Band bottom of a rectangular array of antidots with plane group pg

A particle in the infinite continuum has H = −∇²/(4π²) + V. The cell is spanned by perpendicular vectors of lengths 1 and 1.25. With centres in fractional coordinates, V = 1.5 in discs of radius 0.2 centred at (0.1, 1/2) and (0.9, 0); V = 0.6 in discs of radius 0.1 centred at (0.35, 0.15) and (0.65, 0.65); and V = 0 elsewhere. Bound its least energy E₀.

Bounds are rounded outwards (lower ones down, upper ones up), and each term in a sum's upper bound is rounded up. Percentage widths come from the printed numbers.

The discs fill f = 2×π×0.2²/1.25 ≈ 0.201062 and 2×π×0.1²/1.25 ≈ 0.050265 of the cell. So ⟨V⟩ ≈ 0.33175, its variance is σ² ≈ 0.36043, and 0 ≤ E₀ ≤ 0.332. Wave vectors are listed in the reciprocal basis, so exp(2πi G·r) is periodic for integers G = (h, j), and |G|² = h² + 0.64j². The ground state is periodic, and every wave but the constant has kinetic energy t = |G|² ≥ 0.64. Temple's bound is ⟨V⟩ − σ²/(0.64 − ⟨V⟩) ≥ −0.84, no better than min V. Capping all those t at 0.64 lowers H to 0.64 + V minus 0.64 times the projector on the constant. So E is a lower bound if 0.64 + V − E is positive, with harmonic mean at least 0.64. At E = 0.112 that mean is 1/(0.201062/2.028 + 0.050265/1.128 + 0.748673/0.528) ≈ 0.6404.

The Fourier coefficients are V(G) = Σ V f F S, where F = 2J₁(x)/x at x = 2π|G| × radius, and S is the mean of exp(−2πi G·r) over the centres. Let w sum |V(G)|² over a set of equivalent G, so that by Parseval the w total σ². Among the first shells, it vanishes for (0, 1) and (0, 3). Off the constant, H ≥ t, so by the Schur complement any E below 0.64 with Σ w/(t − E) ≤ ⟨V⟩ − E is a lower bound. Try E = 0.155, with F and w calculated from unrounded values:

G | count | t | x | F | S | w | w/(t − 0.155) ≤
(1, 0) | 2 | 1 | 1.26, 0.63 | 0.815, 0.951 | 0.809, −0.588 | 0.06627 | 0.0785
(1, 1) | 4 | 1.64 | 1.61, 0.80 | 0.709, 0.921 | 0.588i, −0.655 − 0.476i | 0.05199 | 0.0351
(0, 2) | 2 | 2.56 | 2.01, 1.01 | 0.573, 0.879 | 1, −0.309 − 0.951i | 0.05547 | 0.0231
(1, 2) | 4 | 3.56 | 2.37, 1.19 | 0.444, 0.834 | 0.809, 0.182 + 0.559i | 0.05176 | 0.0153
(2, 0) | 2 | 4 | 2.51, 1.26 | 0.393, 0.815 | 0.309, −0.309 | 0.00168 | 0.0005
(2, 1) | 4 | 4.64 | 2.71, 1.35 | 0.325, 0.788 | 0.951i, 0.769 + 0.559i | 0.04664 | 0.0104

The remaining 0.0866, or 24% of σ², has t ≥ 6.56 and adds at most 0.0136. The total, 0.1765, is under ⟨V⟩ − E ≥ 0.1767, so E₀ ≥ 0.155, which beats 0.112.

Now keep all waves below t = Λ, and write [g] for a function's matrix in them. Schur's bound subtracts ([V²] − [V]²)/(Λ − E) from [V]. Capping the kinetic energy at Λ replaces [V] by [1/(Λ + V − E)]⁻¹ − Λ + E, since a positive g is at least [1/g]⁻¹. Either way, E is a lower bound if t plus that matrix has no eigenvalue below E.

waves | Λ | Ritz (upper) | Schur | capped | width/(⟨V⟩ − E₀) | time
1 | 0.640 | 0.34 | −0.14 | 0.11 | 219% | 9 ms
9 | 2.56 | 0.251 | 0.188 | 0.204 | 45% | 6 ms
23 | 6.56 | 0.2297 | 0.2199 | 0.2211 | 8.2% | 8 ms
71 | 18.6 | 0.2276 | 0.2255 | 0.2255 | 2.0% | 24 ms
199 | 51.6 | 0.22698 | 0.22655 | 0.22655 | 0.41% | 0.2 s
603 | 153 | 0.226868 | 0.226785 | 0.226786 | 0.078% | 3.1 s

So 0.226786 ≤ E₀ ≤ 0.226868. From 71 waves on, the width falls about as Λ^−1.5. The Ritz state has kinetic energy 0.071, and 8.0% and 5.9% of its weight in the two sets of discs, which fill 20% and 5.0%.

Second-order perturbation theory has Σw/t ≈ 0.0663 + 0.0317 + 0.0217 + 0.0145 + 0.0004 + 0.0101, plus at most 0.0133. Its energy, in [0.173, 0.188], is provably too low.

At other strengths:

V scaled by | ⟨V⟩ | capped, one wave | E₀ from 199 waves
−1 | −0.332 | −1.048 | [−0.5301, −0.5290]
0.25 | 0.083 | 0.056 | [0.0744, 0.0745]
1 | 0.332 | 0.112 | [0.22655, 0.22698]
4 | 1.327 | 0.145 | [0.4845, 0.4878]